A quantum dot of 22 unit cubes in four layers

Layer 1:
· · · · ·
· · A B ·
C D E F ·
G · · · ·
· · · · ·

Layer 2:
· H I · ·
· J K · ·
· L M N ·
· · · O P
· · · Q ·

Layer 3:
· · · · ·
· · · · ·
R S · · ·
· · · · ·
· · · · ·

Layer 4:
· · · · ·
· T U · ·
· V · · ·
· · · · ·
· · · · ·

Layers are stacked along z, with x to the right and y up the page. Bound the lowest eigenvalue λ of the continuum −∇² in the union of A to V, with ψ = 0 on its surface. How much does λ rise when one cube is removed?

Bounds, including those on each rise, are rounded outwards (lower ones down, upper ones up). Gaps and rises come from the printed bounds.

Enlarging the dot lowers λ, so the enclosing 5×5×4 box gives λ ≥ π²(1/25 + 1/25 + 1/16) ≥ 1.406. The ball of the same volume 22, with a radius just under 1.7383, lies lower too (Faber–Krahn), so λ ≥ π²/1.7383² ≥ 3.266. Along a wall-to-wall chord of length ℓ, the kinetic energy is at least π²/ℓ² per unit probability. Summed over the axis-parallel chords through a point, 1/ℓ² is 1/16 + 1/9 + 1/9 = 41/144 in L; 1/9 + 1/9 + 1/4 = 17/36 in M and N; 1/16 + 1/4 + 1/4 = 9/16 in E and F; 1/9 + 1/4 + 1/4 = 11/18 in K; 1/4 + 1/4 + 1/4 = 3/4 in A; 1/16 + 1/16 + 1 = 9/8 in D; and no less in B, C, G, H, I, J, O, P, Q, R, S, T, U and V. So λ ≥ 41π²/144 ≥ 2.810.

A plane section, which costs at least its own lowest level (certified separately), can replace two of the chords. Each cube then pays for its section and for the chord normal to it.

normal | sections and their lower bounds | a cheapest cube | λ ≥
x | AEIKM 4.69; DHJLSTV 7.90; BFNOQ 8.51; CG 12.33; P, R, U 19.73 | E: 4.69 + π²/16 | 5.30
y | CDEFLMNRSV 3.40; ABJK 8.58; HI, OP, TU 12.33; G, Q 19.73 | L: 3.40 + π²/9 | 4.49
z | HIJKLMNOPQ 3.47; ABCDEFG 4.69; TUV 9.58; RS 12.33 | L: 3.47 + π²/16 | 4.08

The inscribed 3×1×2 box DEFLMN gives λ ≤ 49π²/36 ≤ 13.44. A better trial state mixes the normalized ground states of four boxes, each extended by zero: u₁ on DEFLMN (3×1×2, level 13.44), u₂ on HIJKLM (2×3×1, level 13.44), u₃ on ABEF (2×2×1, level 14.81) and u₄ on AEKM (1×2×2, level 14.81). Where they overlap, (∫uᵢuⱼ, ∫∇uᵢ·∇uⱼ) is (0.174, 0.812) for u₁u₂; (0.291, 1.77) for u₁u₃ and u₂u₄; (0.429, 2.60) for u₁u₄; (0.360, 2.67) for u₃u₄. These are rounded to the safe side, and ψ = 10u₁ + 7u₂ + 5u₃ + 8u₄ has ∫ψ² ≥ 421.492 and ∫|∇ψ|² ≤ 4439.17, so λ ≤ 10.54.

Hersch's method gives each shared face its own number p, and adds p∫ψ² over that face to the energy on one side and −p∫ψ² on the other, which changes nothing in total. Each cube then separates into intervals with these Robin coefficients at their ends (∞ at walls), and λ is at least the lowest cube's level. The table gives each interval's two coefficients and its ground state, with rounded constants and coordinates measured within the cube, and adds up the exact levels, each rounded down.

cube | x ends: ground state | y | z | level ≥
A | (∞, 1.6): sin(2.20x) | (−0.6, ∞): sin(1.05(1−y)) | (∞, −0.3): sin(1.35z) | 4.83 + 1.10 + 1.82 = 7.75
B | (−1.6, ∞): sinh(1.43(1−x)) | (−1, ∞): (1−y) | (∞, ∞): sin(πz) | −2.04 + 9.86 = 7.82
C | (∞, −2.9): sinh(2.88x) | (3.4, ∞): sin(2.51(1−y)) | (∞, ∞): sin(πz) | −8.31 + 6.28 + 9.86 = 7.83
D | (2.9, −1.6): sinh(1.56x + 0.60) | (∞, ∞): sin(πy) | (∞, −0.9): sin(0.542z) | −2.43 + 9.86 + 0.29 = 7.72
E | (1.6, 0.8): cos(1.38x − 0.86) | (∞, 0.6): sin(1.88y) | (∞, −0.1): sin(1.50z) | 1.91 + 3.53 + 2.26 = 7.70
F | (−0.8, ∞): sin(0.759(1−x)) | (∞, 1): sin(2.03y) | (∞, 0.3): sin(1.74z) | 0.57 + 4.11 + 3.03 = 7.71
G | (∞, ∞): sin(πx) | (∞, −3.4): sinh(3.39y) | (∞, ∞): sin(πz) | 9.86 − 11.51 + 9.86 = 8.21
H | (∞, −0.9): sin(0.542x) | (−1.7, ∞): sinh(1.55(1−y)) | (∞, ∞): sin(πz) | 0.29 − 2.42 + 9.86 = 7.73
I | (0.9, ∞): sin(1.99(1−x)) | (−2.5, ∞): sinh(2.46(1−y)) | (∞, ∞): sin(πz) | 3.97 − 6.08 + 9.86 = 7.75
J | (∞, −1.4): sinh(1.14x) | (−1, 1.7): sinh(0.905(1−y) + 0.59) | (∞, ∞): sin(πz) | −1.31 − 0.82 + 9.86 = 7.73
K | (1.4, ∞): sin(2.15(1−x)) | (−0.7, 2.5): sin(0.177(1−y) + 0.071) | (0.3, ∞): sin(1.74(1−z)) | 4.61 + 0.03 + 3.03 = 7.67
L | (∞, −0.6): sin(1.05x) | (∞, 1): sin(2.03y) | (0.9, 2.9): sin(1.59(1−z) + 0.50) | 1.10 + 4.11 + 2.51 = 7.72
M | (0.6, 1): cos(1.18x − 0.47) | (∞, 0.7): sin(1.92y) | (0.1, ∞): sin(1.63(1−z)) | 1.38 + 3.68 + 2.66 = 7.72
N | (−1, ∞): (1−x) | (2.9, ∞): sin(2.44(1−y)) | (−0.3, ∞): sin(1.35(1−z)) | 5.96 + 1.82 = 7.78
O | (∞, 3.4): sin(2.51x) | (3.4, −2.9): sinh(2.90y + 1.3) | (∞, ∞): sin(πz) | 6.28 − 8.41 + 9.86 = 7.73
P | (−3.4, ∞): sinh(3.39(1−x)) | (∞, ∞): sin(πy) | (∞, ∞): sin(πz) | −11.51 + 9.86 + 9.86 = 8.21
Q | (∞, ∞): sin(πx) | (∞, −3.4): sinh(3.39y) | (∞, ∞): sin(πz) | 9.86 − 11.51 + 9.86 = 8.21
R | (∞, −3.4): sinh(3.39x) | (∞, ∞): sin(πy) | (∞, ∞): sin(πz) | −11.51 + 9.86 + 9.86 = 8.21
S | (3.4, ∞): sin(2.51(1−x)) | (∞, ∞): sin(πy) | (−2.9, 2.8): cosh(2.90(1−z) + 2.0) | 6.28 + 9.86 − 8.42 = 7.72
T | (∞, 3.4): sin(2.51x) | (−2.9, ∞): sinh(2.88(1−y)) | (∞, ∞): sin(πz) | 6.28 − 8.31 + 9.86 = 7.83
U | (−3.4, ∞): sinh(3.39(1−x)) | (∞, ∞): sin(πy) | (∞, ∞): sin(πz) | −11.51 + 9.86 + 9.86 = 8.21
V | (∞, ∞): sin(πx) | (∞, 2.9): sin(2.44y) | (−2.8, ∞): sinh(2.78(1−z)) | 9.86 + 5.96 − 7.72 = 8.10

Hence λ ≥ 7.67, set by K, which beats the planes' 5.30. Subdividing tightens this. Each row below uses the optimal p on its grid for the lower bound, and Rayleigh–Ritz with piecewise triquadratic functions for the upper one. Graded parts grow as 1:3:5 from both ends.

parts per side | numbers p | functions | lower | upper | gap/upper | time
1 | 27 | 55 | 7.73 | 9.26 | 17% | 10 ms
2 equal | 372 | 855 | 8.16 | 9.03 | 9.6% | 70 ms
4 equal | 3600 | 8911 | 8.50 | 8.93 | 4.8% | 0.7 s
4 graded | 3600 | 8911 | 8.61 | 8.90 | 3.3% | 0.8 s
6 graded | 12852 | 32615 | 8.73 | 8.89 | 1.8% | 5.2 s

Removing a cube can only raise λ. The same method encloses the new level, here for seven of the cubes, favouring the well-occupied ones, beside the (uncertified) probability that each held before. Rises are measured from [8.73, 8.89].

removed | probability | lower | upper | rise
A | 10% | 10.65 | 10.93 | 19% to 26%
B | 2.0% | 9.14 | 9.42 | 2.8% to 8.0%
E | 23% | 11.68 | 11.99 | 31% to 38%
F | 6.1% | 9.50 | 9.81 | 6.8% to 13%
K | 13% | 10.93 | 11.20 | 22% to 29%
M | 25% | 12.69 | 13.07 | 42% to 50%
N, which cuts off OPQ | 3.5% | 9.34 | 9.65 | 5.0% to 11%